Enclosing the natural occupation numbers of pentalene

Pentalene, C₈H₆, has the SMILES C1=CC2=CC=CC2=C1, whose order numbers its heavy atoms. It is held planar, with these (y, z) in Å and their images under (y, z) → (−y, −z): C1 (−0.07, 2.17), C2 (−1.18, 1.40), C3 (−0.73, 0), C4 (−1.14, −1.30). Hydrogens lie on the outer bisectors, with C–H = 1.09 Å. Ĥ is the Coulomb Hamiltonian of 8 π electrons (46 more are frozen) in 8 orbitals: π₁² π₂² π₃² π₄² of Hartree–Fock (RHF) in cc-pVDZ, and the 4 virtual π combinations closest to the STO-3G space. Its rounded integrals define a finite-basis problem, not the continuum one. Energies are in mEh, with totals counted from E(RHF) = −306.369 Eh. The Fock levels are π₁ −526 (21% each on C3 and C7), π₂ −411 (25% each on C1 and C5), π₃ −328 (24% each on C4 and C8), π₄ −273 (19% each on C1 and C5), π₅ 106 (21% each on C4 and C8), π₆ 315 (25% each on C1 and C5), π₇ 404 and π₈ 419 (32% each on C3 and C7). Percentages are uncertified weights of orbitals on atoms and, below, of vectors in excitations i → a of the RHF determinant (only the largest are listed).

ψ is the lowest of 900 ¹Ag states (in C₂h), and n₁ ≥ … ≥ n₈ are the eigenvalues of its spin-summed one-electron density matrix. Given sharp floors L under its energy and β under the next level, bound them from the energies E and occupations of trial states φ: configuration interaction with at most a given number of unpaired electrons, the seniority. Bounds are rounded outwards. Widths are taken from the printed bounds; other table entries, intermediate steps and diagnostics use unrounded values.

As an exception, sums of occupations come from their rounded bounds. The margin (±) from Weyl's inequality is rounded up.

The second ¹Ag level (60% π₄ → π₅), rounded down, is β = 58. A verified Cholesky factorization of Ĥ − β plus a rank-one term proves that only ψ lies below it (this step needs the whole matrix, and is not timed below). A converged Temple bound gives L ≈ −104.265. By Eckart, the angle between φ and ψ has sin²θ ≤ (E − L)/(β − L). Half of any orbital's occupation is a probability, sin²α, and no measurement separates two states by more than their angle, so α moves by at most θ. By min–max this holds for each n_k.

Seniority 4 lies 2.0926 above L, so θ ≤ arcsin √(2.0926/162.265) ≈ 0.1139. Its n₅ = 0.1319 has α = 0.2597, so ψ's lies between 2 sin²(0.2597 − θ) and 2 sin²(0.2597 + θ), in [0.042, 0.267]. Its n₄ = 1.9055 has α = 1.3516, so ψ's lies between 2 sin²(1.3516 − θ) and 2 sin²(1.3516 + θ), in [1.786, 1.978]. Weyl's inequality with the trace distance gives only n₅ = 0.1319 ± 0.228, which does not even prove it positive. The last column divides by the uncertified true n₅ = 0.138.
φ | dimension | ms to find φ | E − L | θ ≤ | true θ (uncertified) | n₄ of φ | of ψ | n₅ of φ | of ψ | width/n₅
RHF | 1 | <0.1 | 104 | 0.930 | 0.39 | 2 | [0.714, 2] | 0 | [0, 1.286] | 9.3
seniority 0 | 70 | 0.5 | 79.2 | 0.774 | 0.33 | 1.9690 | [0.775, 2] | 0.0354 | [0, 1.242] | 9.0
seniority 2 | 310 | 6 | 71.6 | 0.727 | 0.32 | 1.9538 | [0.813, 2] | 0.0498 | [0, 1.199] | 8.7
seniority 4 | 766 | 51 | 2.09 | 0.114 | 0.037 | 1.9055 | [1.786, 1.978] | 0.1319 | [0.042, 0.267] | 1.6
seniority 6 | 886 | 72 | 0.956 | 0.0769 | 0.023 | 1.9022 | [1.825, 1.958] | 0.1355 | [0.068, 0.223] | 1.1

With seniority 6's θ ≤ 0.0769:
occupation | φ's natural orbital | in φ | α | in ψ
n₁ | 100% π₁ | 1.9581 | 1.4256 | [1.902, 1.991]
n₂ | 93% π₂ | 1.9364 | 1.3915 | [1.871, 1.980]
n₃ | 93% π₃ | 1.9075 | 1.3541 | [1.832, 1.962]
n₄ | 100% π₄ | 1.9022 | 1.3478 | [1.825, 1.958]
n₅ | 100% π₅ | 0.1355 | 0.2633 | [0.068, 0.223]
n₆ | 100% π₆ | 0.0648 | 0.1810 | [0.021, 0.131]
n₇ | 100% π₇ | 0.0491 | 0.1573 | [0.012, 0.108]
n₈ | 100% π₈ | 0.0464 | 0.1528 | [0.011, 0.104]

The weak occupations, from n₅ on, add up to [0.11, 0.57], while 8 less the others gives [0.10, 0.57]. Between 0.02 and 1.98, a common rule for choosing active orbitals, lie n₃ to n₆, and n₁, n₂, n₇ and n₈ remain undecided. Lowering L by 0.1 would widen n₅ to [0.065, 0.228], by 1 to [0.046, 0.266] and by 10 to [0.0001, 0.4908].